4 particles with the Coulomb repulsion 1/r in a periodic 2D cell

4 identical classical particles lie in a periodic cell of area 4, which is a √3 : 2 rectangle. They and their images interact by v(r) = 1/r, in a uniform neutralizing background. Enclose e₀, the least value of the energy per particle e.

Bounds, including the one on the difference from the infinite crystal, are rounded outwards (lower ones down, upper ones up). Gaps come from the printed bounds.

The edges are 1.861, 2.149, and the wave exp(2πik·x) with indices (n₁ n₂) has k² = q/13.856, where q = 4n₁² + 3n₂². Take Ewald's split v = s + w with s = erfc(√π r)/r, and let a hat denote the Fourier transform. Then e = b + ½ Σ s(r) + ½ Σ m ŵ(k). The first sum is over a particle's partners and images, averaged over particles, and the second over k ≠ 0, with m = |Σ exp(2πik·x)|²/16. The constant is b = [−ŝ(0) − w(0)]/2 = −2. Both sums are nonnegative, and a particle's own images give 1.69×10⁻⁶, so e₀ ≥ −2.0000.

A Bravais lattice fits if its reciprocal basis has integer indices with determinant ±4. The best found are:
basis | q | first three r (partners) | ½ Σ s | ½ Σ m ŵ | e, at most
(1 2) (1 −2) | 16, 16 | 1.075 (6), 1.861 (6), 2.149 (6) | 0.0197421053 | 0.0197421053 | −1.960515789
(0 2) (2 1) | 12, 19 | 0.931 (2), 1.171 (4), 1.762 (4) | 0.02684 | 0.02684 | −1.9463
(0 2) (2 0) | 12, 16 | 0.931 (2), 1.075 (2), 1.422 (4) | 0.02823 | 0.02823 | −1.9435
(1 1) (2 −2) | 7, 28 | 0.711 (2), 1.422 (4), 1.496 (2) | 0.106 | 0.106 | −1.788
None of 304 numerical descents beats the first.

Following Delsarte and Yudin, move a function g(x) = Σ g_k cos(2πk·x)/4 from the first sum to the second. Both stay nonnegative if g lies below s summed over images and g_k ≥ −ŵ(k), and the bound rises by [g₀ − g(0)]/2. Linear programs find g, and Taylor bounds on boxes prove the inequality. Gaps are relative to the 0.0395 between b and the upper bound. Unused waves have g_k = 0, so their ½ Σ m ŵ is dropped, which is listed for the best trial on the same scale. The relaxed (dual) optimum can give an unused wave an impossible m ≤ −0.002, and the first with k² < 5.5 is named.
q up to | waves | lower bound | gap | dropped | violated | seconds
4 | 4 | −1.9803 | 50% | 50% | – | 0.04
7 | 8 | −1.9803 | 50% | 50% | – | 0.04
12 | 10 | no gain | – | 50% | – | 0.1
31 | 30 | −1.96052093 | 0.013% | under 0.1% | – | 0.1 (second of two passes)
43 | 40 | −1.96052091 | 0.013% | under 0.1% | – | 0.05
67 | 64 | −1.960515812 | 5.8×10⁻⁵% | under 0.1% | – | 0.05 (second of two passes)
So −1.960515812 ≤ e₀ ≤ −1.960515789. The smallest gaps also reflect the solver's tolerance, which tightens from row to row.

Some waves of the best certificate, with m averaged over those related by symmetry (uncertified; 0 means zero within the solvers' tolerance):
indices | number | q | k | ŵ | ŵ + g_k | m, relaxed | m, trial
(0 1) | 2 | 3 | 0.465 | 0.523 | 0.374 | 0 | 0
(1 0) | 2 | 4 | 0.537 | 0.331 | 0.169 | 0 | 0
(1 1) | 4 | 7 | 0.711 | 0.105 | 0.00062 | 0 | 0
(0 2) | 2 | 12 | 0.931 | 0.0211 | 0.00010 | 0 | 0
(1 2) | 4 | 16 | 1.075 | 0.00658 | 0 | 1 | 1
(2 0) | 2 | 16 | 1.075 | 0.00658 | 0 | 1 | 1
(2 1) | 4 | 19 | 1.171 | 0.00285 | 0.00016 | 0 | 0
(0 3) | 2 | 27 | 1.396 | 0.000335 | 0.00549 | 0 | 0
(2 2) | 4 | 28 | 1.422 | 0.000258 | 6.8×10⁻⁵ | 0 | 0

The infinite triangular crystal has e = −1.960515789. The trial matches that, and nothing in this cell is more than 2.3×10⁻⁸ lower.